A static Holstein distortion of the Hubbard model with exchange on the dimerized chain at n = 1

Spin-½ electrons move on an infinite one-dimensional lattice with sites A and B in each cell. Each cell's bonds, with the far end's cell offset in brackets, are of two types:
  α (strong): A–B, with t = 1, J = −1
  β (weak): B–A(1), with t = 0.8, J = −0.64
Each site has two bonds.

  H = Σ_bonds [−t T_ij + J S_i·S_j] + Σ_sites (U/2) q_i²,

with T_ij = Σ_σ (c†_iσ c_jσ + h.c.), q_i = n_i − 1 and S_i the spin at i. Here U = 5. There is n = 1 electron per site, and e is the ground-state energy per site. A static distortion adds u n_i to H on A, and subtracts it on B, at an elastic cost Ku² per site, with |u| ≤ 4. For which K does the minimum of Φ = e(u) + Ku² provably lie at u ≠ 0, and where?

Bounds on e, Φ and |u| are rounded outwards (lower ones down, upper ones up), and the limits on K down; a tiny safety margin can shift even round values. Gaps come from the printed numbers.

Lower bounds come from Anderson's argument. In a symmetry-averaged state equivalent terms have equal means, so one cell of H − μ Σ q_i has the same mean as any cluster operator h with the same total coefficient for each type of term. That mean is at least the lowest level of h over all particle numbers. All sites are equivalent. At u ≠ 0 only the symmetries that keep the distortion count, so some types split. The coefficients are optimized on the sites A0 B0 A1 B1, and then on A0 B0 A1 B1 A2 B2 A3, there with T_ij and S_i·S_j allowed on further pairs, in 3 s a point. Sites are named by position, so B1 is site B of cell 1. Upper bounds are from matrix-product states of bond dimension up to 56. The gap between the two is given relative to the energy 0.2049 that the undistorted trial state gains over uncorrelated sites, filled at random so as to minimize just the on-site terms. At u = 0 these have energy 0.

At u = 0, with sites numbered from 1 as listed, the coefficients on four sites round to
  h = −(T_12 + T_34)/2 − 0.8 T_23 − (S_1·S_2 + S_3·S_4)/2 − 0.64 S_2·S_3 + 0.411(q_1² + q_4²)/2 + 4.589(q_2² + q_3²)/2.
With 0, 1, 2, … electrons the lowest levels are about 5.00, 1.82, 0.01, −0.24, −0.410, −0.24, 0.01, 1.82, 5.00. The proved minimum gives e ≥ −0.4101/2 ≥ −0.2051.

At u = 2, the coefficients on four sites, at μ = 0, round to
  h = −0.5 T_12 − 0.5 T_34 − 0.8 T_23 − 0.5 S_1·S_2 − 0.5 S_3·S_4 − 0.64 S_2·S_3 + 0.46 q_1² + 2.04 q_3² + 2.04 q_2² + 0.46 q_4² + 0.29 q_1 + 1.71 q_3 − 1.71 q_2 − 0.29 q_4.
The levels are about 5.00, 1.01, −0.25, −0.94, −1.089, −0.94, −0.25, 1.01, 5.00. The proved minimum gives e ≥ −1.0888/2 = −0.5444. A separate certificate, not shown, has less rounded coefficients, and its own minimum over all particle numbers gives −0.5443.

The table's other lower bounds, including all those on 7 sites, come from separate certificates that are not shown. Unless stated otherwise, what follows uses the better lower bound in each row.
u | lower bound, 4 sites | lower bound, 7 sites | upper bound | gap
0 | −0.2051 | −0.2051 | −0.2049 | 0.098%
0.25 | −0.2051 | −0.2051 | – | –
0.5 | −0.2051 | −0.2051 | −0.2049 | 0.098%
1 | −0.2513 | −0.2051 | −0.2049 | 0.098%
1.5 | −0.3653 | −0.3113 | −0.2968 | 7.1%
2 | −0.5443 | −0.4944 | −0.4870 | 3.6%
2.5 | −0.7937 | −0.7549 | −0.7518 | 1.5%
3 | −1.1091 | −1.0825 | −1.0813 | 0.59%
4 | −1.8858 | −1.8750 | – | –

The lattice distorts if some trial state has Φ below the lower bound at u = 0:
  u = 0.5: −0.2049 is too high
  u = 1: −0.2049 is too high
  u = 1.5: (−0.2051 + 0.2968)/1.5² proves it for K < 0.040
  u = 2: (−0.2051 + 0.4870)/2² proves it for K < 0.070
  u = 2.5: (−0.2051 + 0.7518)/2.5² proves it for K < 0.087
  u = 3: (−0.2051 + 1.0813)/3² proves it for K < 0.097
So u ≠ 0 for every K < 0.097. The bound from four sites would reach K < 0.097. If the trial energy at u = 0 were exact, the limit would be 0.097.

A symmetry reverses u, and e is concave in u since H is linear in it. So between grid points e lies above the chords of the lower bounds. At K = 0.078 the best trial state has Φ ≤ −1.0813 + 0.078 × 3² ≤ −0.3793.
range of u | slope of the chord | Φ is at least | verdict
0 to 0.25 | 0 | −0.2051 | excluded
0.25 to 0.5 | 0 | −0.2003 | excluded
0.5 to 1 | 0 | −0.1856 | excluded
1 to 1.5 | −0.2124 | −0.1373 | excluded
1.5 to 2 | −0.3662 | −0.1824 | excluded
2 to 2.5 | −0.521 | −0.2674 | excluded
2.5 to 3 | −0.6552 | −0.3805 | possible
3 to 4 | −0.7925 | −0.6270 | possible
Solving for the crossings, and rounding outwards, leaves 2.99 ≤ |u| ≤ 4.

At K = 0.054, u = 3 gives Φ ≤ −0.5953, which leaves 2.99 ≤ |u| ≤ 4. At K = 0.2, u = 0 gives Φ ≤ −0.2049, which leaves |u| ≤ 0.04. At K = 0.5, u = 0 gives Φ ≤ −0.2049, which leaves |u| ≤ 0.02.